Delsarte–Yudin and Cohn–Woo three-point bounds for 20 particles on the sphere S³ with the Gaussian core exp(−1.5r²)

N = 20 classical particles lie on the unit sphere in ℝ⁴, and r is the chord between two. The energy E sums exp(−1.5r²) over all 190 pairs, and E₀ is its minimum.

Bounds are rounded outwards (lower ones down, upper ones up). The percentages that pairs and triples leave or close come from the printed bounds.

With t = x·y = 1 − r²/2, a pair has f(t) = exp(3t − 3). The zonal polynomials of S³ are P₁ = t, P₂ = (4t² − 1)/3, P₃ = 2t³ − t, P₄ = (16t⁴ − 12t² + 1)/5, P₅ = (16t⁵ − 16t³ + 3t)/3, … By the addition theorem, each structure factor S_k = 1 + (1/10) Σ_pairs P_k(t) is a sum of squares. For h = Σ c_k P_k,
E = 200 c₀ − 10 h(1) + Σ_pairs (f − h) + 10 Σ_(k≥1) c_k S_k,
so E₀ ≥ 200 c₀ − 10 h(1) if h ≤ f and c₁, c₂, … ≥ 0.

Where should h touch f? The uniform moments are ⟨t^j⟩ = 0, 1/4, 0, 1/8, 0, … If S₁ to S_m vanished, a particle's 19 partners would have Σ t^j = 20⟨t^j⟩ − 1 = −1, 4, −1, 3/2, −1, … up to j = m. Rule m, the Gauss or Radau quadrature for these sums, puts w partners at each root t of a polynomial. As f's derivatives are nonnegative, its Hermite interpolant there is an h ≤ f. Each has c_k ≥ 0, and proves E₀ ≥ 10 Σ w f. The last column is the rule's own 1 + Σ w P_(m+1)(t), which no real configuration can make negative. All entries are calculated from the unrounded t and w.
m | polynomial | t (w) | f(t) | lower bound | S_(m+1)
1 | 19t + 1 | −1/19 (19) | 0.04252 | 8.07 | −5.3
2 | (t + 1)(6t − 1) | −1 (3.57), 1/6 (15.43) | 0.002479, 0.08208 | 12.75 | −5.0
3 | 5t² + t − 1 | −0.558 (8.52), 0.358 (10.48) | 0.009328, 0.1458 | 16.081 | −1.6
4 | (t + 1)(6t² − 1) | −1 (1), −0.408 (9), 0.408 (9) | 0.002479, 0.01463, 0.1694 | 16.5910 | 0
The rule for m = 5 is the same. Rule 4 has S₆ = 4.8, S₇ = 0, S₈ = 0.25, S₉ = 0, S₁₀ = 2.2, and nothing negative up to k = 18, so by duality those degrees add nothing.

For an explicit h of degree 4, round the nodes to −1, −0.4, −0.4, 0.4, 0.4 (doubled where h is tangent). Calculated unrounded and shown to 6 decimals, f's divided differences are
order 0: 0.002479, 0.014996, 0.014996, 0.165299, 0.165299
order 1: 0.020861, 0.044987, 0.187879, 0.495897
order 2: 0.040209, 0.178616, 0.385022
order 3: 0.098862, 0.258008
order 4: 0.113676
h = 0.002479 + 0.020861(t + 1) + 0.040209(t + 1)(t + 0.4) + 0.098862(t + 1)(t + 0.4)² + 0.113676(t + 1)(t + 0.4)²(t − 0.4)
= 0.047966 + 0.146598t + 0.245442t² + 0.258008t³ + 0.113676t⁴
= 0.123536 + 0.275602 P₁ + 0.248024 P₂ + 0.129004 P₃ + 0.035524 P₄.
Here f − h = (t + 1)(t + 0.4)²(t − 0.4)² f⁽⁵⁾(ξ)/120 ≥ 0, h(1) = 0.81169 and E₀ ≥ 16.590.

Could real particles follow rule 4? Call its shells A, B, C. The polynomials ℓ_a = Σ ℓ_ak P_k that are 1 on shell a and 0 on the others are 0.1 + 0.9 P₂, 0.3275 − 1.2247 P₁ − 1.5523 P₂, 0.5725 + 1.2247 P₁ + 0.6523 P₂. Sums of their products would be uniform averages, so a pair in shell c, at t, would carry 20 Σ ℓ_ak ℓ_bk P_k(t)/n_k − ℓ_a(1)δ_bc − ℓ_b(1)δ_ac triangles with the other sides a and b, where n_k = 1, 4, 9 counts harmonics. The table uses the unrounded t and ℓ, and takes each triangle on one of its sides.
ab on c | Gram determinant | count
AA on A | −4 | 0
AB on A | −1.983 | 0
AC on A | −0.35 | 0
BB on A | −0.667 | 0
BC on A | 0 | 9
CC on A | −0.667 | 0
BB on B | 0.364 | 3.388
BC on B | 0.636 | 4.612
CC on B | 0.364 | 3.388
CC on C | 0.636 | 4.612
The counts aren't all integers.

For three distinct particles x, y, z let u = x·y, v = x·z, p = y·z − uv and q = (1 − u²)(1 − v²). The zonal polynomials of the azimuths about x become Q₀ = 1, Q₁ = p, Q₂ = (3p² − q)/2, Q₃ = (5p³ − 3pq)/2, Q₄ = (35p⁴ − 30p²q + 3q²)/8, Q₅ = (63p⁵ − 70p³q + 15pq²)/8, … Averaged over triples, M_k[i, j] = 18⟨u^i v^j Q_k⟩ + ⟨u^(i+j) (1 − u²)^k⟩ is positive semidefinite, by the same addition theorem, and the Gram determinant requires q ≥ p². A semidefinite program adds this up to total degree D, and interval arithmetic verifies its bound.
D | moments | nearest shells t (w) with w > 0.06, uncertified | lower bound | seconds
8 | 40 | −1 (1), −0.41 (9), 0.41 (9) | no gain | 0.3
10 | 66 | −1 (1), −0.41 (9), 0.41 (9) | no gain | 0.9
12 | 101 | −1 (1), −0.41 (9), 0.41 (9) | no gain | 1.9
14 | 146 | −1 (1), −0.41 (9), 0.41 (9) | no gain | 6.3

The best of 1000 numerical descents has, numerically, 2 kinds of site (12 + 8). Its pairs lie at t = −1 (×10), −0.442 (×48), −0.414 (×24), −1/3 (×12), −0.171 (×6), 0.171 (×6), 1/3 (×12), 0.414 (×24), 0.442 (×48), where f = 0.002479, 0.01323, 0.01437, 0.01832, 0.02977, 0.08327, 0.1353, 0.1725, 0.1874 (at the unrounded t). Its verified energy gives 16.5910 ≤ E₀ ≤ 16.6633. Random positions average 24.931, so the correlation energy (the amount that the upper bound saves) is 8.268. Pairs alone leave 0.87% of the correlation energy. Triples close 0% of that at D = 8, 0% at D = 10, 0% at D = 12 and 0% at D = 14, leaving 0.87%.